A quantum dot of 16 unit cubes in three layers

Layer 1:
· · A ·
B C D E
F · · ·

Layer 2:
· G H ·
I J K ·
L M · ·

Layer 3:
· · · ·
· · N ·
· O P ·

Layers are stacked along z, with x to the right and y up the page. Bound the lowest eigenvalue λ of the continuum −∇² in the union of A to P, with ψ = 0 on its surface. How is the kinetic energy shared between the directions?

Bounds, including the ranges in percent, are rounded outwards (lower ones down, upper ones up). Gaps and those ranges come from the printed bounds.

Enlarging the dot lowers λ, so the enclosing 4×3×3 box gives λ ≥ π²(1/16 + 1/9 + 1/9) ≥ 2.810. The ball of the same volume 16, with a radius just under 1.5632, lies lower too (Faber–Krahn), so λ ≥ π²/1.5632² ≥ 4.038. Along a wall-to-wall chord of length ℓ, the kinetic energy is at least π²/ℓ² per unit probability. Summed over the axis-parallel chords through a point, 1/ℓ² is 1/16 + 1/9 + 1/4 = 61/144 in D; 1/9 + 1/9 + 1/4 = 17/36 in J and K; 1/16 + 1/4 + 1/4 = 9/16 in B; 1/9 + 1/4 + 1/4 = 11/18 in I and M; 1/4 + 1/4 + 1/4 = 3/4 in H and L; 1/16 + 1/4 + 1 = 21/16 in C; and no less in A, E, F, G, N, O and P. So λ ≥ 61π²/144 ≥ 4.180.

A plane section, which costs at least its own lowest level (certified separately), can replace two of the chords. Each cube then pays for its section and for the chord normal to it.

normal | sections and their lower bounds | a cheapest cube | λ ≥
x | ADHKNP 4.66; BFIL 4.93; CGJMO 7.68; E 19.73 | D: 4.66 + π²/16 | 5.27
y | BCDEIJKN 3.40; FLMOP 8.12; AGH 9.58 | J: 3.40 + π²/9 | 4.49
z | GHIJKLM 3.68; ABCDEF 7.99; NOP 9.58 | K: 3.68 + π²/9 | 4.77

The inscribed 3×1×2 box BCDIJK gives λ ≤ 49π²/36 ≤ 13.44. A better trial state mixes the normalized ground states of four boxes, each extended by zero: u₁ on BCDIJK (3×1×2, level 13.44), u₂ on ADHK (1×2×2, level 14.81), u₃ on GHJK (2×2×1, level 14.81) and u₄ on IJLM (2×2×1, level 14.81). Where they overlap, (∫uᵢuⱼ, ∫∇uᵢ·∇uⱼ) is (0.214, 1.30) for u₁u₂; (0.291, 1.77) for u₁u₃ and u₁u₄; (0.360, 2.67) for u₂u₃; (0.101, 0.500) for u₃u₄. These are rounded to the safe side, and ψ = 10u₁ + 5u₂ + 7u₃ + 5u₄ has ∫ψ² ≥ 322.51 and ∫|∇ψ|² ≤ 3586.89, so λ ≤ 11.13.

Hersch's method gives each shared face its own number p, and adds p∫ψ² over that face to the energy on one side and −p∫ψ² on the other, which changes nothing in total. Each cube then separates into intervals with these Robin coefficients at their ends (∞ at walls), and λ is at least the lowest cube's level. The table gives each interval's two coefficients and its ground state, with rounded constants and coordinates measured within the cube, and adds up the exact levels, each rounded down.

cube | x ends: ground state | y | z | level ≥
A | (∞, ∞): sin(πx) | (−1.3, ∞): sinh(0.978(1−y)) | (∞, −1.3): sinh(0.978z) | 9.86 − 0.96 − 0.96 = 7.94
B | (∞, 0.1): sin(1.63x) | (1.2, ∞): sin(2.09(1−y)) | (∞, −0.6): sin(1.05z) | 2.66 + 4.37 + 1.10 = 8.13
C | (−0.1, −0.2): cosh(0.557x − 0.18) | (∞, ∞): sin(πy) | (∞, −1.5): sinh(1.29z) | −0.32 + 9.86 − 1.66 = 7.88
D | (0.2, 3.4): sin(1.34(1−x) + 0.38) | (∞, 1.3): sin(2.12y) | (∞, −0.4): sin(1.26z) | 1.80 + 4.49 + 1.59 = 7.88
E | (−3.4, ∞): sinh(3.39(1−x)) | (∞, ∞): sin(πy) | (∞, ∞): sin(πz) | −11.51 + 9.86 + 9.86 = 8.21
F | (∞, ∞): sin(πx) | (∞, −1.2): sinh(0.790y) | (∞, −1.4): sinh(1.14z) | 9.86 − 0.63 − 1.31 = 7.92
G | (∞, −0.7): sin(0.921x) | (−1.8, ∞): sinh(1.68(1−y)) | (∞, ∞): sin(πz) | 0.84 − 2.82 + 9.86 = 7.88
H | (0.7, ∞): sin(1.92(1−x)) | (−1.1, ∞): sinh(0.553(1−y)) | (1.3, ∞): sin(2.12(1−z)) | 3.68 − 0.31 + 4.49 = 7.86
I | (∞, −0.6): sin(1.05x) | (0.5, ∞): sin(1.84(1−y)) | (0.6, ∞): sin(1.88(1−z)) | 1.10 + 3.37 + 3.53 = 8.00
J | (0.6, 0.3): cos(0.905x − 0.59) | (1.2, 1.8): cos(1.53y − 0.66) | (1.5, ∞): sin(2.17(1−z)) | 0.81 + 2.34 + 4.72 = 7.87
K | (−0.3, ∞): sin(1.35(1−x)) | (∞, 1.1): sin(2.06y) | (0.4, 2.5): sin(1.36(1−z) + 0.50) | 1.82 + 4.24 + 1.84 = 7.90
L | (∞, −0.2): sin(1.43x) | (∞, −0.5): sin(1.17y) | (1.4, ∞): sin(2.15(1−z)) | 2.05 + 1.35 + 4.61 = 8.01
M | (0.2, ∞): sin(1.69(1−x)) | (∞, −1.2): sinh(0.790y) | (∞, 2.6): sin(2.40z) | 2.85 − 0.63 + 5.74 = 7.96
N | (∞, ∞): sin(πx) | (1.1, ∞): sin(2.06(1−y)) | (−2.5, ∞): sinh(2.46(1−z)) | 9.86 + 4.24 − 6.08 = 8.02
O | (∞, 1.5): sin(2.17x) | (∞, ∞): sin(πy) | (−2.6, ∞): sinh(2.57(1−z)) | 4.72 + 9.86 − 6.61 = 7.97
P | (−1.5, ∞): sinh(1.29(1−x)) | (∞, −1.1): sinh(0.553y) | (∞, ∞): sin(πz) | −1.66 − 0.31 + 9.86 = 7.89

Hence λ ≥ 7.86, set by H, which beats the planes' 5.27. Subdividing tightens this. Each row below uses the optimal p on its grid for the lower bound, and Rayleigh–Ritz with piecewise triquadratic functions for the upper one. Graded parts grow as 1:3:5 from both ends.

parts per side | numbers p | functions | lower | upper | gap/upper | time
1 | 22 | 44 | 7.93 | 9.64 | 18% | 10 ms
2 equal | 280 | 648 | 8.39 | 9.38 | 11% | 40 ms
4 equal | 2656 | 6608 | 8.79 | 9.28 | 5.3% | 0.4 s
4 graded | 2656 | 6608 | 8.91 | 9.24 | 3.6% | 0.5 s
6 graded | 9432 | 24024 | 9.05 | 9.22 | 1.8% | 5.2 s

Let T be the ground state's kinetic energy along one axis. Multiplying that term by t is the same as dividing lengths along the axis by √t, and the new level is at most 9.22 + (t − 1)T.

axis | t | lower | upper | hence
x | 0.64 | 8.07 | 8.36 | T ≤ 3.20
x | 1.44 | 9.72 | 10.07 | T ≥ 1.13
y | 0.64 | 7.49 | 7.74 | T ≤ 4.81
y | 1.44 | 10.28 | 10.66 | T ≥ 2.40
z | 0.64 | 7.54 | 7.82 | T ≤ 4.67
z | 1.44 | 10.28 | 10.64 | T ≥ 2.40

With 9.05 ≤ λ ≤ 9.22, T is 12% to 36% of λ along x (the best trial state has 22.7%), 26% to 54% of λ along y (the best trial state has 39.3%) and 26% to 52% of λ along z (the best trial state has 38.0%).